Random springs in a harmonic square bilayer: the zero-point energy

Atoms of mass 1 on the infinite square bilayer (one layer directly above the other) have one displacement x each. A site has 4 in-plane bonds and 1 interlayer bond. A bond costs ½K(x_i − x_j)², with K = 1 (in-plane) and 3 (interlayer), and each site has a tether ½x². Independently, with probability 1/5, each bond has its stiffness multiplied by 9.
Bound the quantum ground-state energy per atom, e, with ħ = 1.

Bounds and ranges, including those in percent, are rounded outwards (lower ends down, upper ends up). Gaps and other percentages come from the printed bounds.

Let ξ = 1 or 9 be the factor on a bond's stiffness, so that ξ_k = ⟨ξᵏ⟩ = 2.6, 17, 146.6, 1313. With D the force-constant matrix in mass-weighted coordinates, e = ½ tr √D per atom. This is 1.3717 to 1.3718 if every ξ = 1, and 3.8352 to 3.8353 if every ξ = 9. It is jointly concave in the ξ's and, as a trace norm, jointly convex in their square roots. By Jensen's inequality, the uniform crystal with ξ = 2.6 gives e ≤ 2.110, and that with ξ = 1.96 = ⟨√ξ⟩² gives e ≥ 1.850. Raising one ξ lowers D^(−1/2), and with it the slope of e in any other, so e is also concave in the probability. Two pure domains thus give e ≥ 4/5 × 1.3717 + 1/5 × 3.8352 ≥ 1.864.

At most μ₀ = 1 mode per atom can have ω > 0. The moments μ_k = tr Dᵏ per atom are sums over closed walks on the springs. Staying on one has the weight K(1/m_i + 1/m_j), and stepping to another at the same atom ±K/m (a tether is a spring with one end fixed). Using one bond j times brings a factor ξ_j:
μ₁ = 1 + 7ξ₁ = 19.2
μ₂ = 1 + 14ξ₁ + 26ξ₂ + 36ξ₁² = 722.76
μ₃ = 1 + 21ξ₁ + 78ξ₂ + 108ξ₁² + 124ξ₃ + 360ξ₁ξ₂ + 132ξ₁³ = 38522.112
μ₄ = 1 + 28ξ₁ + 156ξ₂ + 216ξ₁² + 496ξ₃ + 1440ξ₁ξ₂ + 528ξ₁³ + 680ξ₄ + 2112ξ₁ξ₃ + 756ξ₂² + 2616ξ₁²ξ₂ + 392ξ₁⁴ = 2384705.7872

Now 2e sums ω over the modes, and μ_k sums ω²ᵏ. By Hölder's inequality, e ≤ ½√(μ₀μ₁) ≤ 2.1909 and e ≥ ½√(μ₁³/μ₂) ≥ 1.5646. Polynomials that are nonnegative for ω ≥ 0 and have no odd power beyond ω, summed over the modes, do better:
(ω − 3)²(ω − 8)²(ω² + 22ω + 145) = ω⁶ − 170ω⁴ + 13465ω² − 63888ω + 83520 ≥ 0, so 127776e ≤ 83520μ₀ + 13465μ₁ − 170μ₂ + μ₃, or e ≤ 2.0169.
ω(ω − 4)²(ω − 8)²(11ω³ + 264ω² + 2224ω + 6912) = 11ω⁸ − 1824ω⁶ + 105216ω⁴ − 3031040ω² + 7077888ω ≥ 0, so 14155776e ≥ 3031040μ₁ − 105216μ₂ + 1824μ₃ − 11μ₄, or e ≥ 1.8496.

Such polynomials with n double roots need the moments up to μ_2n, and the best roots are Gauss nodes. The moments are exact, from an expansion in the fluctuations of ξ with the listed number of terms.
n | μ_2n/μ_(2n−1) | terms | e ≥ | e ≤ | gap/upper bound | seconds from n − 1 to n
2 | 61.9 | 178 | 1.850 | 2.015 | 8.2% | 0.003
3 | 68.7 | 1760 | 1.924 | 1.988 | 3.2% | 0.009
4 | 71.4 | 16645 | 1.9532 | 1.9816 | 1.4% | 0.07
5 | 73.2 | 153434 | 1.9636 | 1.9788 | 0.77% | 0.8
6 | 74.8 | 1389322 | 1.9689 | 1.9778 | 0.45% | 10
In all, 1.9689 ≤ e ≤ 1.9778.

The random mixture lies 5.5% to 6.1% above two pure domains. At other probabilities, with n = 5:
probability | μ₁ | μ₂ | e ≥ | e ≤ | excess over domains
0.1 | 13.6 | 376.84 | 1.6695 | 1.6835 | 3.1% to 4.1%
0.25 | 22 | 913 | 2.1055 | 2.1206 | 5.9% to 6.7%
0.5 | 36 | 2037 | 2.7601 | 2.7724 | 6.0% to 6.5%
0.75 | 50 | 3449 | 3.3296 | 3.3386 | 3.4% to 3.8%
0.9 | 58.4 | 4434.44 | 3.6366 | 3.6444 | 1.3% to 1.6%